A parabolic quantum dot with Rashba coupling in a magnetic field

An electron in the continuum plane has H = ½π² + 1.125r² + 1.5(σ_xπ_y − σ_yπ_x) − 0.25σ_z, with π = p + 2(−y, x) for a field B = 4, Pauli matrices σ and ħ = m = e = 1. Enclose E, the second level with J = L_z + σ_z/2 = −5/2.

Bounds, including intermediate ones, are rounded outwards (lower ones down, upper ones up). Relative gaps come from the printed numbers.

The Fock–Darwin frequencies are Ω = √(2.25 + 4) = 2.5 and Ω ± B/2 = 4.5 and 0.5. With n₊ and n₋ circular quanta, L_z = n₊ − n₋ and the energy is 2.5 + 4.5n₊ + ½n₋ − 0.25σ_z. The coupling raises n₊ while turning ↑ to ↓, with the squared element (1.5·4.5)²(n₊ + 1)/2.5 = 18.225(n₊ + 1), and raises n₋ while turning ↓ to ↑, with 0.225(n₋ + 1). The sector is a chain with energies aᵢ and bonds bᵢ from i to i + 1:
i | n₊, n₋, spin | aᵢ | bᵢ²
0 | 0, 2, ↓ | 3.75 | 0.675
1 | 0, 3, ↑ | 3.75 | 18.225
2 | 1, 3, ↓ | 8.75 | 0.9
3 | 1, 4, ↑ | 8.75 | 36.45
4 | 2, 4, ↓ | 13.75 | 1.125
5 | 2, 5, ↑ | 13.75 | 54.675
6 | 3, 5, ↓ | 18.75 | 1.35
7 | 3, 6, ↑ | 18.75 | 72.9
8 | 4, 6, ↓ | 23.75 | 1.575
9 | 4, 7, ↑ | 23.75 | 91.125

Cutting the chain gives upper bounds. For lower bounds, Cauchy–Schwarz trades each bond b of the tail for shifts −w and −b²/w of its two sites. If the tail then stays above ε, there are at most as many levels below ε as negative pivots dᵢ = aᵢ − ε − bᵢ²/dᵢ₊₁.

Keep 4 sites, with w alternating between 3.8 and 0.19 from b₃ on. Site 4 becomes 13.75 − 0.19 − 36.45/3.8 ≥ 3.967, and site 5 becomes 13.75 − 3.8 − 1.125/0.19 ≥ 4.028. Every two sites these rise by 0.20 and 3.8. At ε = 3.893:
  d₃ = 4.857 − 3.8 ≈ 1.057
  d₂ = 4.857 − 0.9/1.057 ≈ 4.0055
  d₁ = −0.143 − 18.225/4.0055 ≈ −4.693
  d₀ = −0.143 + 0.675/4.693 ≈ 0.00083
With one negative pivot, E ≥ 3.893. The plain cut at ε = 3.916 has
  d₃ = 4.834
  d₂ = 4.834 − 0.9/4.834 ≈ 4.6478
  d₁ = −0.166 − 18.225/4.6478 ≈ −4.0872
  d₀ = −0.166 + 0.675/4.0872 ≈ −0.00085
With two negative pivots, E ≤ 3.916.

Keep 8 sites, with w alternating between 3.7 and 0.098 from b₇ on. Site 8 becomes 23.75 − 0.098 − 72.9/3.7 ≥ 3.9492972, and site 9 becomes 23.75 − 3.7 − 1.575/0.098 ≥ 3.9785714. Every two sites these rise by 0.074 and 2.7. At ε = 3.8945483:
  d₇ = 14.8554517 − 3.7 ≈ 11.155452
  d₆ = 14.8554517 − 1.35/11.155452 ≈ 14.73443464
  d₅ = 9.8554517 − 54.675/14.73443464 ≈ 6.14475622
  d₄ = 9.8554517 − 1.125/6.14475622 ≈ 9.67236877
  d₃ = 4.8554517 − 36.45/9.67236877 ≈ 1.08698496
  d₂ = 4.8554517 − 0.9/1.08698496 ≈ 4.02747336
  d₁ = −0.1445483 − 18.225/4.02747336 ≈ −4.6697179
  d₀ = −0.1445483 + 0.675/4.6697179 ≈ 0.000000046
With one negative pivot, E ≥ 3.8945483. The plain cut at ε = 3.8945505 has
  d₇ = 14.8554495
  d₆ = 14.8554495 − 1.35/14.85545 ≈ 14.7645738
  d₅ = 9.8554495 − 54.675/14.7645738 ≈ 6.1523287
  d₄ = 9.8554495 − 1.125/6.1523287 ≈ 9.67259191
  d₃ = 4.8554495 − 36.45/9.67259191 ≈ 1.087069697
  d₂ = 4.8554495 − 0.9/1.087069697 ≈ 4.027535703
  d₁ = −0.1445505 − 18.225/4.027535703 ≈ −4.66965005
  d₀ = −0.1445505 + 0.675/4.66965005 ≈ −0.000000053
With two negative pivots, E ≤ 3.8945505.

In exact arithmetic, with gaps relative to the oscillator energy 2.5:
sites | first w | lower | upper | relative gap | seconds
2 | 4.3 | 3.5 | 4.6 | 0.44 | 0.04
3 | 1.4 | 3.80 | 3.93 | 0.052 | 0.03
4 | 3.8 | 3.893 | 3.916 | 0.0092 | 0.04
5 | 0.19 | 3.8944 | 3.8962 | 7.2e-4 | 0.04
6 | 3.8 | 3.89452 | 3.89518 | 2.6e-4 | 0.04
8 | 3.7 | 3.8945483 | 3.8945505 | 8.8e-7 | 0.04
10 | 3.7 | 3.8945483499 | 3.8945483526 | 1.1e-9 | 0.05

The eigenstate's weights on sites 0 to 7 are about 0.9067, 0.0280, 0.0315, 0.0240, 0.0094, 2.8e-4, 7.0e-5 and 7.6e-7 (uncertified). They give ⟨σ_z⟩ ≈ −0.895.

The lowest level at six values of J:
J | without the coupling | lower | upper
3/2 | 6.75 | 2.70194 | 2.70195
1/2 | 2.25 | −0.20958 | −0.20957
−1/2 | 2.75 | 0.21193 | 0.21194
−3/2 | 3.25 | 0.63759 | 0.63760
−5/2 | 3.75 | 1.06681 | 1.06682
−7/2 | 4.25 | 1.49911 | 1.49912
Of these, J = 1/2 is the lowest.